18 strictly correlated electrons in a super-Gaussian cloud with a power-law core

In continuous three-dimensional space, 18 electrons have a density ρ that is the sum of a part ∝ (1 + r²/4)⁻⁵, holding 1, and a part ∝ exp(−r³/8), holding 17. Pairs at distance d repel with w = 1/d. V is the least mean repulsion of any plan, a joint distribution of the 18 positions with density ρ.

Bounds on V are rounded outwards (lower ones down, upper ones up), and percentages come from the printed numbers unless stated otherwise. Each ⟨1/r⟩_k is rounded up.

A simple plan puts electron k in the k-th concentric shell of unit charge, in a random direction. By Newton's theorem it sees the inner ones as central charges, so V ≤ Σ(k − 1)⟨1/r⟩_k ≤ 1·1.20 + 2·0.981 + 3·0.862 + 4·0.779 + 5·0.717 + 6·0.668 + 7·0.626 + 8·0.590 + 9·0.559 + 10·0.530 + 11·0.503 + 12·0.477 + 13·0.452 + 14·0.427 + 15·0.401 + 16·0.370 + 17·0.321 ≤ 76.4.

Upper bounds. The mean number N(r) within r is 1, 2, … at r = 0.733, 0.941, 1.10, 1.23, 1.34, 1.45, 1.55, 1.65, 1.74, 1.84, 1.94, 2.04, 2.15, 2.28, 2.42, 2.59, 2.84. Cut ρ into 1800 thin shells of equal weight, deal them into 100 equally likely configurations, optimize each one's angles and rotate it at random. Placing electrons at N(r) = t, 1 + t, 2 + t, … for 0 < t < 1 gives V ≤ 66.959, the zigzag t, 2 − t, 2 + t, 4 − t, 4 + t, … gives 66.906, and annealing the deal gives 66.888 (11 s).

Lower bounds. Suppose w ≥ g = u(r) + u(r′) + Σ_{l≤L} K_l(r, r′) P_l(cos θ) at all radii and mutual angles θ, where each kernel K_l is positive semidefinite. Summed over all pairs and self-pairs, its term is a sum of squared multipole moments, which average at least those of ρ (zero for l > 0). So V ≥ 17∫ρu + ½∬ρρK₀ − ½Σ∫ρK_l(r, r). A semidefinite program finds g in 20 radial splines, and interval arithmetic checks it everywhere, lowering it slightly where needed. Gaps to the best plan are relative to its repulsion:
L | unknowns | V ≥ | gap | time | g at r = r′ = 1.7
0 | 210 | 46.815 | 30% | 5 s | 0.294
1 | 420 | 61.745 | 7.7% | 11 s | 0.415 + 0.182 cos θ
2 | 630 | 64.996 | 2.8% | 11 s | 0.454 + 0.244 cos θ + 0.085 P₂
3 | 840 | 66.448 | 0.66% | 14 s | 0.481 + 0.297 cos θ + 0.147 P₂ + 0.056 P₃
4 | 1050 | 66.766 | 0.18% | 17 s | 0.493 + 0.320 cos θ + 0.179 P₂ + 0.081 P₃ + 0.024 P₄
6 | 1470 | 66.810 | 0.12% | 25 s | 0.499 + 0.334 cos θ + 0.197 P₂ + 0.099 P₃ + 0.038 P₄ + 0.009 P₅
8 | 1890 | 66.811 | 0.12% | 41 s | 0.499 + 0.334 cos θ + 0.197 P₂ + 0.099 P₃ + 0.038 P₄ + 0.009 P₅
Terms of g under 0.0005 in size are left out.

So 66.811 ≤ V ≤ 66.888. What follows is uncertified. In the best plan, multipole fluctuations account for 7% of the unrounded gap (l = 2), 5% (l = 3), 4% (l = 4) and 8% (l = 5). The rest is any other l, w − g on the plan's pairs, and discretization.

The bound's derivative approximates the Kantorovich potential v = δV/δρ; a trap −v would balance the repulsion. The last three columns are averages over the best plan, for an electron at r and for the count within r:
r | N(r) | ρ | v − v(3.3) | r² × outward force | distance to nearest neighbour | count's variance
0.42 | 0.20 | 0.63 | 5.62 | 0.18 | 1.3 | 0.2
0.61 | 0.59 | 0.60 | 5.39 | 0.53 | 1.3 | 0.2
1 | 2.35 | 0.50 | 4.70 | 2.07 | 1.4 | 0.8
1.3 | 4.63 | 0.41 | 4.04 | 3.98 | 1.4 | 0.5
1.5 | 6.51 | 0.35 | 3.55 | 5.53 | 1.4 | 0.9
1.7 | 8.55 | 0.29 | 3.06 | 7.05 | 1.5 | 1.1
1.8 | 9.58 | 0.25 | 2.82 | 7.82 | 1.5 | 1.6
2 | 11.59 | 0.19 | 2.35 | 9.25 | 1.5 | 1.4
2.2 | 13.39 | 0.14 | 1.90 | 10.48 | 1.6 | 0.3
2.5 | 15.52 | 0.073 | 1.29 | 11.97 | 1.8 | 0.6
3 | 17.39 | 0.018 | 0.428 | 13.69 | 2.1 | 0.3
3.3 | 17.79 | 0.0059 | 0 | 14.40 | 2.3 | 0.2

How closely the rounded series for g follow w at r = r′ = 1.7 (rounded and not yet lowered, they can slightly exceed it):
θ | w | L = 1 | L = 2 | L = 4 | L = 8
15° | 2.253 | 0.591 | 0.766 | 1.045 | 1.109
30° | 1.136 | 0.573 | 0.718 | 0.909 | 0.942
45° | 0.769 | 0.544 | 0.648 | 0.740 | 0.748
60° | 0.588 | 0.506 | 0.565 | 0.588 | 0.588
75° | 0.483 | 0.462 | 0.483 | 0.480 | 0.481
90° | 0.416 | 0.415 | 0.412 | 0.413 | 0.415
105° | 0.371 | 0.368 | 0.357 | 0.370 | 0.370
120° | 0.340 | 0.324 | 0.321 | 0.339 | 0.339
150° | 0.304 | 0.257 | 0.296 | 0.302 | 0.304
180° | 0.294 | 0.233 | 0.295 | 0.295 | 0.292

Each program's dual is a relaxed pair distribution. In any plan 18 + 2⟨Σ_{i<j} P_l(cos θ)⟩ is a mean square, but these distributions need to keep it nonnegative only for l ≤ L:
l | L = 1 | L = 2 | L = 4 | L = 8 | plan
1 | 0.2 | 0.03 | 0.1 | 0.1 | 0.1
2 | −131 | 1.5 | 0.2 | 0.2 | 0.3
3 | 43 | −128 | 4 | 4 | 4
4 | 124 | 125 | 2.8 | 5 | 3
5 | −12 | 9 | −31 | 1.2 | 1.2
6 | −63 | 96 | 100 | 47 | 45